Effective mass along ∇x from the ground state's density, in an oblique lattice with plane group p1

In the infinite continuum, H = −∇² + (∇²√ρ)/√ρ has ground state √ρ, where

ρ = 1 − 0.25 C₁ − 0.25 C₂ − 0.35 C₃
C₁ = sin x
C₂ = cos y
C₃ = cos(x + y)

The coordinates are the phases of the reciprocal basis vectors, in which ∇² = ∂x² + 0.5∂x∂y + 1.25∂y². For small k along ∇x the lowest band is φ|k|². Bound φ = m/m*, which is also a mean-field condensate's superfluid fraction at this density.

Bounds are rounded outwards (lower ones down, upper ones up). Percentages come from the printed numbers.

For periodic u, the state √ρ exp(iκ(x + u)) has energy κ²J, where J = ⟨ρ|∇(x + u)|²⟩ is a mean over the cell. The best u is exact to order κ², so φ = min J. Subdividing the cell proves 0.26 ≤ ρ ≤ 1.74, so φ ≥ 0.26. By Cauchy–Schwarz, any conserved current also gives a lower bound. A uniform one gives φ ≥ 1/⟨1/ρ⟩ ≥ 0.84. At fixed x, ρ averages to 1 − 0.25 sin x, so the best u(x) gives the harmonic mean of that, φ ≤ 0.969.

Any u has a residual r = ∇·ρ∇(x + u), and correcting it would lower J by exactly ⟨r (−∇·ρ∇)⁻¹ r⟩. Replacing ρ there by its extremes puts the minimum between J − R/0.26 and J − R/1.74, where R = ⟨r (−∇²)⁻¹ r⟩. These twelve waves are needed, with −∇²f = tf:

wave | t | mean square
f₁ = cos x | 1 | 1/2
f₂ = sin y | 1.25 | 1/2
f₃ = sin(x + y) | 2.75 | 1/2
f₄ = sin x | 1 | 1/2
f₅ = cos y | 1.25 | 1/2
f₆ = cos(x − y) | 1.75 | 1/2
f₇ = cos(x + y) | 2.75 | 1/2
f₈ = sin 2x | 4 | 1/2
f₉ = sin 2y | 5 | 1/2
f₁₀ = cos(2x + y) | 6.25 | 1/2
f₁₁ = sin(x + 2y) | 7 | 1/2
f₁₂ = sin(2x + 2y) | 11 | 1/2

∇x·∇C₁ = f₁, ∇x·∇C₂ = −0.25 f₂ and ∇x·∇C₃ = −1.25 f₃. So u = 0 has r = −0.25 f₁ + 0.0625 f₂ + 0.4375 f₃ and R = 0.25²×(1/2)/1 + 0.0625²×(1/2)/1.25 + 0.4375²×(1/2)/2.75 ≈ 0.06761, giving 0.739 ≤ φ ≤ 0.962, which gains nothing from below. Next vary u in f₁, f₂ and f₃.

−∇·(C₁∇f₁) = f₈
−∇·(C₂∇f₁) = (3/8) f₆ + (5/8) f₇
−∇·(C₃∇f₁) = −(1/8) f₅ + (9/8) f₁₀
−∇·(C₁∇f₂) = (1/2) f₆ − (3/4) f₇
−∇·(C₂∇f₂) = (5/4) f₉
−∇·(C₃∇f₂) = (1/8) f₄ + (11/8) f₁₁
−∇·(C₁∇f₃) = (3/4) f₅ − 2 f₁₀
−∇·(C₂∇f₃) = (5/8) f₄ + (17/8) f₁₁
−∇·(C₃∇f₃) = (11/4) f₁₂

With coefficients c₁, c₂ and c₃, J = 1 + 0.25 c₁ − 0.0625 c₂ − 0.4375 c₃ + 0.5 c₁² + 0.625 c₂² + 1.375 c₃². Near its minimum, u = −0.25 f₁ + 0.05 f₂ + 0.16 f₃ has J ≈ 0.9324 and
r = −0.0025 f₃ + 0.0271875 f₄ + 0.0409375 f₅ − 0.0171875 f₆ − 0.0484375 f₇ − 0.0625 f₈ + 0.015625 f₉ − 0.1784375 f₁₀ + 0.1090625 f₁₁ + 0.154 f₁₂.
Then R ≈ 0.00654 (its largest parts being 39% from f₁₀, 16% from f₁₂ and 13% from f₁₁), so 0.907 ≤ φ ≤ 0.929. The best u has the symmetry of ∇x·∇ρ, and all such waves up to a cutoff give:

symmetrized waves in u | J ≤ | φ ≥ | φ ≤ | width/(1 − φ) | time
8 with t ≤ 2.75 | 0.931 | 0.910 | 0.928 | 24% | 0.7 ms
22 with t ≤ 7 | 0.9263 | 0.9195 | 0.9253 | 7.6% | 5 ms
50 with t ≤ 17 | 0.92427 | 0.92332 | 0.92413 | 1.1% | 1 ms
112 with t ≤ 38.25 | 0.923938 | 0.923887 | 0.923930 | 0.057% | 7 ms
250 with t ≤ 85 | 0.92391833 | 0.92391772 | 0.92391824 | 0.00068% | 9 ms

So 1.08234685 ≤ m*/m ≤ 1.08234747. Second order in ρ − 1 gives 1 − 0.06761, which is provably too high, by about 11% of 1 − φ. Along ∇y, φ lies in [0.9176, 0.9177], so that direction is heavier.

Changing the modulation gives:

ρ | second order | certified φ
1 − 0.125 C₁ − 0.125 C₂ − 0.175 C₃ | 0.9831 | [0.9826, 0.9827]
1 − 0.25 C₂ − 0.35 C₃ | 0.9636 | [0.9609, 0.9610]
1 − 0.25 C₁ − 0.35 C₃ | 0.9339 | [0.9283, 0.9284]
1 − 0.25 C₁ − 0.25 C₂ | 0.9672 | [0.9660, 0.9661]